³⁶Cl in the d5/2–s1/2–d3/2 shell model with a Gaussian force

³⁶Cl is modelled as nine protons and eleven neutrons outside an inert ¹⁶O core, in the finite basis of the orbits 0d5/2, 1s1/2 and 0d3/2 at ε = 0, 0.9 and 5.1 MeV. They interact only through the force v exp(−r₁₂²/(0.8 b)²), for oscillator orbitals of length b, with v = −48, −32, −8 and 20 MeV in triplet-even, singlet-even, triplet-odd and singlet-odd states. Bound the ground-state energy E, the lowest of 394 levels.

Bounds are rounded outwards (lower ones down, upper ones up). Gaps come from the printed numbers.

Diagonal elements of the interaction V, in MeV:
d5/2–d5/2, J = 0…5: −1.98, −1.19, −0.71, −1.04, −0.40, −2.24
d5/2–s1/2, J = 2, 3: −0.57, −2.08 (T = 0) and −0.90, −0.17 (T = 1)
d5/2–d3/2, J = 1…4: −3.43, −1.78, −0.85, −2.24 (T = 0) and −0.29, −0.46, −0.12, −1.22 (T = 1)
s1/2–s1/2, J = 0, 1: −1.65, −2.47
s1/2–d3/2, J = 1, 2: −2.08, −1.08 (T = 0) and −0.17, −0.66 (T = 1)
d3/2–d3/2, J = 0…3: −1.42, −1.11, −0.43, −1.82
Between J = 0 pairs in d5/2, s1/2, d3/2, V ≈ [−1.98, −0.61, −1.38; −0.61, −1.65, −0.49; −1.38, −0.49, −1.42].

Average over all determinants of protons (d5/2)⁶ (s1/2)² (d3/2)¹, neutrons (d5/2)⁶ (s1/2)² (d3/2)³. Pair counts times means of the unrounded V, isospin 0 then 1, are 21·(−1.68865) + 45·(−0.60574) for d5/2–d5/2, 12·(−1.45445) + 36·(−0.47643) for d5/2–s1/2, 12·(−1.88591) + 36·(−0.62504) for d5/2–d3/2, 3·(−2.46963) + 3·(−1.64642) for s1/2–s1/2, 4·(−1.45445) + 12·(−0.47643) for s1/2–d3/2 and 1.875·(−1.60975) + 4.125·(−0.59288) for d3/2–d3/2. With Σε = 24, this centroid gives E ≤ −147.80.

H is the sum over 190 pairs of V + (ε₁ + ε₂)/19, whose lowest eigenvalues, with their (J, T), are at least −4.989 (1, 0), −3.277 (0, 1), −3.022 (3, 0) and −2.862 (2, 0). So E ≥ 190·(−4.989) ≥ −947.91.

Minimizing ⟨H⟩ over two-body density matrices that obey necessary conditions gives a lower bound. Coupled to good angular momentum, the matrix has 63 entries, with ⟨T²⟩ ≥ 2. D, Q and G require ⟨O†O⟩ ≥ 0 for O = aa, a†a† and a†a, and T1 and T2 require ⟨O†O + OO†⟩ ≥ 0 for a†a†a† and a†a†a, in blocks labelled by the rank and isospin of O. Where a row's optimum clearly violates a block not yet imposed, one is named. The last row gives up isospin averaging, to fix exactly Z = 9 valence protons.
conditions | blocks, largest size | E ≥ | gap | violated eigenvalue | time
D | 10, 5 | −714.96 | 10924% | G(1, 0): −15 | 20 ms
DQ | 20, 5 | −157.33 | 158% | G(1, 0): −0.56 | 30 ms
DG | 22, 8 | −155.14 | 116% | Q(2, 0): −0.18 | 40 ms
DQG | 32, 8 | −151.59 | 48% | T2(5/2, 1/2): −0.055 | 60 ms
+T1 | 45, 22 | −151.59 | 48% | T2(5/2, 1/2): −0.055 | 0.2 s
+T2 | 60, 66 | −151.06 | 37% | – | 0.8 s
+sharp Z | 64, 130 | −149.56 | 8.5% | – | 20 s
From above, Hartree–Fock (0.1 s) gives −148.21 and diagonalization (394 states, 60 ms) gives −149.12. So −149.56 ≤ E ≤ −149.12 MeV, with the lower bound from the +sharp Z row, whose own certificate isn't printed. Gaps to that upper bound are shares of 5.18 MeV, the depth of V's lowest eigenvalue.

In the trial state, the DQG certificate's squares make up its gap of 2.47 MeV (G 63%, Q 37%). Of its 12 G blocks, these matter most. Listed, from unrounded values, are the lowest eigenvalue at the DQ optimum, the MeV lost if the block is dropped, its squares' value in the trial state, and the main transitions in its leading square.
block | eigenvalue | loss | value | transitions
(1, 0) | −0.56 | 1.6 | 0.76 | 81% d5/2→d5/2, 9% s1/2→s1/2, 6% d3/2→d5/2
(3, 0) | −0.45 | 0.27 | 0.67 | 62% d5/2→d5/2, 22% d3/2→d3/2, 14% d3/2→d5/2
(2, 0) | −0.20 | 0.13 | 0.11 | 40% s1/2→d5/2, 31% d3/2→s1/2, 17% d5/2→s1/2

The orbits' occupations (uncertified), and the number of pairs in the fullest J = 0 isotriplet, with I the total spin:
optimum | d5/2 | s1/2 | d3/2 | pairs | ⟨I²⟩
DQ | 11.03 | 3.73 | 5.23 | 5.37 | −34.1
DQG | 11.65 | 3.87 | 4.49 | 3.11 | 0.4
+T1 | 11.65 | 3.87 | 4.49 | 3.11 | 0.4
+T2 | 11.66 | 3.88 | 4.46 | 3.09 | 0.2
Hartree–Fock | 11.99 | 3.98 | 4.03 | 2.99 | 9.1
diagonalization | 11.86 | 3.95 | 4.19 | 2.98 | 6.0

The lowest level of each of these spins, with the same H, has these two lower bounds and upper bound:
I | DQG | +T2, proton number fixed exactly | E ≤
0 | −151.51 | −148.88 | −146.26
1 | −151.44 | −149.55 | −148.32
2 | −150.92 | −149.40 | −149.12
3 | −150.03 | −148.76 | −148.51
4 | −148.79 | −147.65 | −145.41
5 | −147.16 | −146.20 | −144.04
6 | −145.12 | −144.34 | −144.31
These figures can't order I = 1 against I = 2. Above the I = 2 level, I = 3 lies at 0.36 to 0.89, I = 0 lies at 0.24 to 3.14 and I = 4 lies at 1.47 to 3.99 MeV, and I = 5 and 6 lie above it too.